The monomer–dimer gas on the medial martini lattice with two types of bond

The infinite medial martini lattice has sites A to F in each cell (r₁,r₂). With a bare letter meaning cell 0, the bonds of type 1 are the translates of A–B, A–C, B–C, B–D, B–E, C–D, C–F, D–E and D–F; those of type 2 are the translates of A–E(1,−1), A–F(0,−1) and E–F(−1,0). Dimers cover bonds, no two sharing a site, with activity z on type 1 and 2z on type 2, where z = 2. Bound the pressure p = lim (ln Z)/N per site.

Bounds are rounded outwards (lower ones down, upper ones up). Gaps and percentages come from the printed numbers.

By Heilmann–Lieb the matching polynomial's roots are real, with squares x ≤ 4×5 = 20, as a path continues along bonds of total weight at most 5. So p is the mean of g(x) = ½ ln(1 + 2x), whose derivatives alternate in sign. By Godsil, ⟨xᵏ⟩ counts closed walks of length 2k on the tree of self-avoiding paths, each outward step weighted by its activity over z.

From A, E or F, the paths of 1, 2, … steps weigh 6, 22, 60, 198, 654, and the closed walks of 2, 4, … steps 6, 6² + 2×3 + 2×2×4 = 58, 6³ + 2×6×22 + 2×3² + 2×2×4² + 60 = 622, then 6988 and 80782.
From B, C or D, the paths of 1, 2, … steps weigh 4, 16, 58, 176, 538, and the closed walks of 2, 4, … steps 4, 4² + 2×5 + 2×3 = 32, 4³ + 2×4×16 + 2×5² + 2×3² + 58 = 318, then 3486 and 40188.
With five rings of 3 bonds per cell, of total weight 12, the mean first departs from that on the tree of all non-reversing paths at k = 3: 482 − 6×12/6 = 470.

For k = 0, 1, …, the moments mₖ = ⟨xᵏ⟩ begin 1, 5, 45, 470, 5237, 60485, 714982, 8593709. The means of (20 − x)xᵏ begin 15, 55, 430, 4163, 44255, 494718.

A Gauss, Radau or Lobatto rule replaces the spectrum by a few weighted nodes with the same moments up to order K, fixing none, one or both ends of x's range as nodes. The others are the roots of a polynomial that is orthogonal under the weight which vanishes at those ends. The rule integrates a Hermite interpolant of g, whose remainder has one sign, so rules with a node at 0 give lower bounds and the others upper bounds.
K = 1: Lobatto gives (3/4) g(0) + (1/4) g(20), so p ≥ 0.464.
   Gauss gives g(5), so p ≤ 1.199.
K = 2: Radau gives (4/9) g(0) + (5/9) g(9), so p ≥ 0.817.
   Radau gives (45/49) g(11/3) + (4/49) g(20) ≈ 0.974 + 0.152, so p ≤ 1.126.
K = 3: Lobatto gives (137/344) g(0) + 0.5775 g(86/11) + (13/536) g(20) ≈ 0 + 0.8118 + 0.0450, so p ≥ 0.856.
   Gauss, from the roots of 4x² − 49x + 65, gives 0.6220 g((49 − √1361)/8) + 0.37802 g((49 + √1361)/8) ≈ 0.4332 + 0.5883, so p ≤ 1.022.
K = 4: Radau, from the roots of 65x² − 1007x + 2953, gives (843/2953) g(0) + 0.4273 g(3.929) + 0.2872 g(11.56) ≈ 0 + 0.466 + 0.457, so p ≥ 0.923.
   Radau, from the roots of 685x² − 7759x + 8813, gives 0.583193 g(1.2806) + 0.410202 g(10.046) + 0.00660487 g(20) ≈ 0.3704 + 0.6253 + 0.0123, so p ≤ 1.008.
K = 5: Lobatto, from the roots of 44065x² − 643935x + 1699081, gives 0.26537 g(0) + 0.41709 g(3.456) + 0.31576 g(11.16) + 0.0017753 g(20) ≈ 0 + 0.431 + 0.497 + 0.003, so p ≥ 0.931.
   Gauss, from the roots of 4215x³ − 79385x² + 364031x − 228880, gives 0.4577 g(0.7450) + 0.3124 g(6.059) + 0.229943 g(12.0299) ≈ 0.2088 + 0.4021 + 0.3704, so p ≤ 0.982.
K = 6: Radau, from the roots of 28610x³ − 643935x² + 4099105x − 6328169, gives 0.2154 g(0) + 0.3571 g(2.274) + 0.2442 g(7.862) + 0.18334 g(12.371) ≈ 0 + 0.3059 + 0.3439 + 0.2978, so p ≥ 0.947.
   Radau, from the roots of 2254435x³ − 40244755x² + 169615085x − 93919862, gives 0.4313 g(0.6505) + 0.3123 g(5.451) + 0.2559 g(11.75) + 0.0005206 g(20) ≈ 0.180 + 0.387 + 0.409 + 0.001, so p ≤ 0.977.

Gaps are relative to the last row's midpoint, p ≈ 0.961, and some odd K are skipped.
K | p ≥ | p ≤ | gap/p
6 | 0.947 | 0.977 | 3.1%
7 | 0.950 | 0.968 | 1.9%
8 | 0.956 | 0.967 | 1.1%
10 | 0.9589 | 0.9630 | 0.43%
12 | 0.9600 | 0.9616 | 0.17%
14 | 0.96039 | 0.96104 | 0.068%
These rules and 14 exact moments took 0.3 s. The Mayer series begins 5 − 45 + 1880/3 − 10474 ≈ −9887, with growing terms. At K = 8, knowing only x ≤ 40 gives p ≤ 0.968, and having no ceiling p ≤ 0.968, which multiply the gap by 1.1 and 1.1.

The covered share of the sites is ρ = ⟨zx/(1 + zx)⟩. Its derivatives in x alternate too, and the rules without the top node are Padé approximants. These are the first few.
ρ ≤ 5z/(1 + 5z) ≤ 0.9091
ρ ≥ 5z/(1 + 9z) ≥ 0.5263
ρ ≤ (20z + 65z²)/(4 + 49z + 65z²) ≤ 0.8288
ρ ≥ (325z + 2110z²)/(65 + 1007z + 2953z²) ≥ 0.6543
ρ ≤ (21075z + 207250z² + 228880z³)/(4215 + 79385z + 364031z² + 228880z³) ≤ 0.7833
K = 14 gives 0.7341 ≤ ρ ≤ 0.7378. The Bethe approximation, which ignores rings, gives p ≈ 0.9722, and that lies 1.2% of p above the upper bound.